Nine impenetrable particles of unequal masses

Point particles of masses 2, 3, 3, 3, 2, 2, 3, 3 and 3 keep that order in a hard box of length 1. H = −Σ(1/mᵢ)∂ᵢ², and ψ vanishes at every contact, so this is a billiard in a 9-simplex. Bound its ground energy E, in units of π².

Bounds are rounded outwards (lower ones down, upper ones up). Percentages come from the printed bounds.

Equal masses m are free fermions with E = 285/m, and adding mass lowers E, so 95 ≤ E ≤ 285/2.

Let s₀, …, s₉ be the gaps. Their product φ is positive, and its local energy Hφ/φ, whose minimum is a lower bound (Barta), is 1/(s₀s₁) + 2/(3s₁s₂) + 2/(3s₂s₃) + 2/(3s₃s₄) + 1/(s₄s₅) + 1/(s₅s₆) + 2/(3s₆s₇) + 2/(3s₇s₈) + 2/(3s₈s₉). Apply AM–GM with the weights (8, 4, 5, 5, 6, 6, 5, 5, 7)/51. The resulting monomial is least at s = (8, 12, 9, 10, 11, 12, 11, 10, 12, 7)/102, so π²E ≥ 8×51³/(7⁷·8⁸·9⁹·10²⁰·11²²·12⁵²·15²⁰·16⁸·21⁷)^(1/51), or E ≥ 67.94.

Dropping the kinetic energy of every (k + 1)-th particle turns it into a wall that may stand anywhere. A block between walls costs e/length², and by Hölder the blocks together cost at least (Σ∛e)³. Unequal blocks are triangles and tetrahedra, certified by finite elements. Their e and all cube roots are rounded down.

k | frozen particles | blocks' masses and e | cost
1 | 1, 3, 5, 7, 9 | (3) 1/3; (3) 1/3; (2) 1/2; (3) 1/3 | (0.693 + 0.693 + 0.793 + 0.693)³ ≥ 23.68
1 | 2, 4, 6, 8 | (2) 1/2; (3) 1/3; (2) 1/2; (3) 1/3; (3) 1/3 | (0.793 + 0.693 + 0.793 + 0.693 + 0.693)³ ≥ 49.22
2 | 1, 4, 7 | (3, 3) 5/3; (2, 2) 5/2; (3, 3) 5/3 | (1.185 + 1.357 + 1.185)³ ≥ 51.77
2 | 2, 5, 8 | (2) 1/2; (3, 3) 5/3; (2, 3) 2.062; (3) 1/3 | (0.793 + 1.185 + 1.272 + 0.693)³ ≥ 61.30
2 | 3, 6, 9 | (2, 3) 2.062; (3, 2) 2.062; (3, 3) 5/3 | (1.272 + 1.272 + 1.185)³ ≥ 51.85
3 | 1, 5, 9 | (3, 3, 3) 14/3; (2, 3, 3) 5.427 | (1.671 + 1.757)³ ≥ 40.28
3 | 2, 6 | (2) 1/2; (3, 3, 2) 5.427; (3, 3, 3) 14/3 | (0.793 + 1.757 + 1.671)³ ≥ 75.20
3 | 3, 7 | (2, 3) 2.062; (3, 2, 2) 6.125; (3, 3) 5/3 | (1.272 + 1.829 + 1.185)³ ≥ 78.73
3 | 4, 8 | (2, 3, 3) 5.427; (2, 2, 3) 6.125; (3) 1/3 | (1.757 + 1.829 + 0.693)³ ≥ 78.34

Each particle moves in k of its k + 1 rows, so E ≥ 23.68 + 49.22 ≥ 72.90, E ≥ (51.77 + 61.30 + 51.85)/2 ≥ 82.46 and E ≥ (40.28 + 75.20 + 78.73 + 78.34)/3 ≥ 90.85. From above, try Πsᵃ, with a power a for each gap.

gap | adjacent Σ1/m | a | Σ(1/m)/(2a − 1) | mean s
s₀ | 1/2 | 5/4 | 1/3 | 3.5/39.5 = 0.089
s₁ | 1/2 + 1/3 = 5/6 | 3/2 | 5/12 | 4/39.5 = 0.101
s₂ | 1/3 + 1/3 = 2/3 | 3/2 | 1/3 | 4/39.5 = 0.101
s₃ | 1/3 + 1/3 = 2/3 | 3/2 | 1/3 | 4/39.5 = 0.101
s₄ | 1/3 + 1/2 = 5/6 | 3/2 | 5/12 | 4/39.5 = 0.101
s₅ | 1/2 + 1/2 = 1 | 7/4 | 2/5 | 4.5/39.5 = 0.114
s₆ | 1/2 + 1/3 = 5/6 | 3/2 | 5/12 | 4/39.5 = 0.101
s₇ | 1/3 + 1/3 = 2/3 | 3/2 | 1/3 | 4/39.5 = 0.101
s₈ | 1/3 + 1/3 = 2/3 | 3/2 | 1/3 | 4/39.5 = 0.101
s₉ | 1/3 | 5/4 | 2/9 | 3.5/39.5 = 0.089

With Σ(2a + 1) = 39.5 and the fourth column's sum, Dirichlet's integral gives π²E ≤ 38.5×37.5×(637/180)/4. A polynomial factor improves on it:

degree | terms | E ≤ | excess over 95.00 | time
0 | 1 | 129.5 | 36% | 5 ms
1 | 10 | 128.3 | 35% | 5 ms
2 | 55 | 119.4 | 26% | 8 ms
3 | 220 | 117.1 | 23% | 50 ms

So 95.00 ≤ E ≤ 117.1, where the lower bound is the equal-mass one, which no later step beats. The last trial state has the mean gaps (0.089, 0.105, 0.100, 0.100, 0.107, 0.115, 0.107, 0.099, 0.099, 0.079).